Closed walks for free fermions on a triangular prism

Each site has one fermion mode, and the number of particles is free. Enclose the lowest eigenvalue E₀ of
  (a) H = (−2c₁†c₂ − 2c₁†c₃ − 3c₁†c₄ − 2c₂†c₃ − 3c₂†c₅ − 3c₃†c₆ − 2c₄†c₅ − 2c₄†c₆ − 2c₅†c₆ + h.c.)
  (b) H = (−2c₁†c₂ − 2c₁†c₃ − c₁†c₄ − 2c₂†c₃ − c₂†c₅ − c₃†c₆ − 2c₄†c₅ − 2c₄†c₆ − 2c₅†c₆ + h.c.)
  (c) H = (−c₁†c₂ − c₁†c₃ − c₁†c₄ − c₂†c₃ − c₂†c₅ − c₃†c₆ − c₄†c₅ − c₄†c₆ − c₅†c₆ + h.c.) + c₁†c₁ + c₂†c₂ + c₃†c₃ + c₄†c₄ + c₅†c₅ + c₆†c₆
  (d) H = (−c₁†c₂ − c₁†c₃ − c₁†c₄ − c₂†c₃ − c₂†c₅ − c₃†c₆ − c₄†c₅ − c₄†c₆ − c₅†c₆ + h.c.)

Bounds, including intermediate ones, are rounded outwards (lower ones down, upper ones up). Percentages come from the rounded numbers as printed.

(a) Let T be the one-particle matrix. Filling its negative levels gives E₀ = (tr T − S)/2, with S = tr |T|. S is bounded through the traces of powers of T, which are sums over closed walks. Here tr T = 0. Applied to each site's unit vector, T, T² and T³ give
  site 1 (and 2, 3, 4, 5, 6, in another order): (0, −2, −2, −3, 0, 0), (17, 4, 4, 0, 12, 12), (−16, −78, −78, −99, −36, −36)
Their squared norms add up to tr T² = 6·17 = 102, tr T⁴ = 6·609 = 3654 and tr T⁶ = 6·24817 = 148902. By Hölder's inequality, √((tr T²)³/tr T⁴) ≤ S ≤ √(n tr T²) for n sites. That is √(102³/3654) ≤ S ≤ √(6·102), or 17.0418 ≤ S ≤ 24.7387.

By the rows' sums of absolute values, every level has a size x between 0 and 7. Sum over the levels a polynomial that is nonnegative there, and whose only odd power is x:
  (2x − 5)²(7 − x)(x + 12) = −4x⁴ + 411x² − 1805x + 2100, so S ≤ (−4·3654 + 411·102 + 2100·6)/1805 ≤ 22.1086
  (x² − 8x + 11)²(x² + 16x + 75) = x⁶ − 95x⁴ + 3755x² − 11264x + 9075, so S ≤ (148902 − 95·3654 + 3755·102 + 9075·6)/11264 = 1869/88 ≤ 21.2387
Finally, E₀ = −S/2.

Hence −10.6194 ≤ E₀ ≤ −8.5209, a gap of 25% of the upper bound's depth below the spectrum's mean (at 0). Numerically (uncertified) E₀ ≈ −10.0000, so the upper bound has 70% of the slack.

(b) Here tr T = 0. Applied to each site's unit vector, T, T² and T³ give
  site 1 (and 2, 3, 4, 5, 6): (0, −2, −2, −1, 0, 0), (9, 4, 4, 0, 4, 4), (−16, −30, −30, −25, −12, −12)
So tr T² = 6·9 = 54, tr T⁴ = 6·145 = 870 and tr T⁶ = 6·2969 = 17814. By Hölder's inequality, √(54³/870) ≤ S ≤ √(6·54), or 13.4533 ≤ S ≤ 18.

Now x ≤ 5:
  (x − 2)²(5 − x)(x + 9) = −x⁴ + 57x² − 196x + 180, so S ≤ (−870 + 57·54 + 180·6)/196 = 822/49 ≤ 16.7756
  (x² − 7x + 10)²(x² + 14x + 59) = x⁶ − 68x⁴ + 2211x² − 6860x + 5900, so S ≤ (17814 − 68·870 + 2211·54 + 5900·6)/6860 ≤ 16.5377
  x(x − 3)²(5 − x)(11x² + 121x + 384) = −11x⁶ + 518x⁴ − 9531x² + 17280x, so S ≥ (11·17814 − 518·870 + 9531·54)/17280 = 677/45 ≥ 15.0444
Finally, E₀ = −S/2.

Hence −8.2689 ≤ E₀ ≤ −7.5222, a gap of 9.9% of the upper bound's depth below the spectrum's mean (at 0). Numerically E₀ ≈ −8.0000, so the upper bound has 64% of the slack.

(c) Here tr T = 6. Applied to each site's unit vector, T, T² and T³ give
  site 1 (and 2, 3, 4, 5, 6): (1, −1, −1, −1, 0, 0), (4, −1, −1, −2, 2, 2), (8, −6, −6, −10, 3, 3)
So tr T² = 6·4 = 24, tr T⁴ = 6·30 = 180 and tr T⁶ = 6·254 = 1524. By Hölder's inequality, √(24³/180) ≤ S ≤ √(6·24), or 8.7635 ≤ S ≤ 12.

Now x ≤ 4:
  (2x − 3)²(4 − x)(x + 7) = −4x⁴ + 139x² − 363x + 252, so S ≤ (−4·180 + 139·24 + 252·6)/363 = 1376/121 ≤ 11.3720
  (x² − 4x + 3)²(x² + 8x + 19) = x⁶ − 23x⁴ + 235x² − 384x + 171, so S ≤ (1524 − 23·180 + 235·24 + 171·6)/384 = 675/64 ≤ 10.5469
  x(2x − 5)²(4 − x)(36x² + 324x + 845) = −144x⁶ + 4504x⁴ − 56325x² + 84500x, so S ≥ (144·1524 − 4504·180 + 56325·24)/84500 ≥ 9.0004
Finally, E₀ = (6 − S)/2.

Hence −2.2735 ≤ E₀ ≤ −1.5002, a gap of 17% of the upper bound's depth below the spectrum's mean (at 3). Numerically E₀ ≈ −2.0000, so the upper bound has 65% of the slack.

(d) Here tr T = 0. Applied to each site's unit vector, T, T² and T³ give
  site 1 (and 2, 3, 4, 5, 6): (0, −1, −1, −1, 0, 0), (3, 1, 1, 0, 2, 2), (−2, −6, −6, −7, −3, −3)
So tr T² = 6·3 = 18, tr T⁴ = 6·19 = 114 and tr T⁶ = 6·143 = 858. By Hölder's inequality, √(18³/114) ≤ S ≤ √(6·18), or 7.1524 ≤ S ≤ 10.3924.

Now x ≤ 3:
  (x − 1)²(3 − x)(x + 5) = −x⁴ + 18x² − 32x + 15, so S ≤ (−114 + 18·18 + 15·6)/32 = 75/8 = 9.375
  (x² − 4x + 3)²(x² + 8x + 19) = x⁶ − 23x⁴ + 235x² − 384x + 171, so S ≤ (858 − 23·114 + 235·18 + 171·6)/384 = 291/32 ≤ 9.0938
  x(x − 2)²(3 − x)(7x² + 49x + 100) = −7x⁶ + 131x⁴ − 1012x² + 1200x, so S ≥ (7·858 − 131·114 + 1012·18)/1200 = 7.74
Finally, E₀ = −S/2.

Hence −4.5469 ≤ E₀ ≤ −3.87, a gap of 17% of the upper bound's depth below the spectrum's mean (at 0). Numerically E₀ ≈ −4.0000, so the lower bound has 81% of the slack.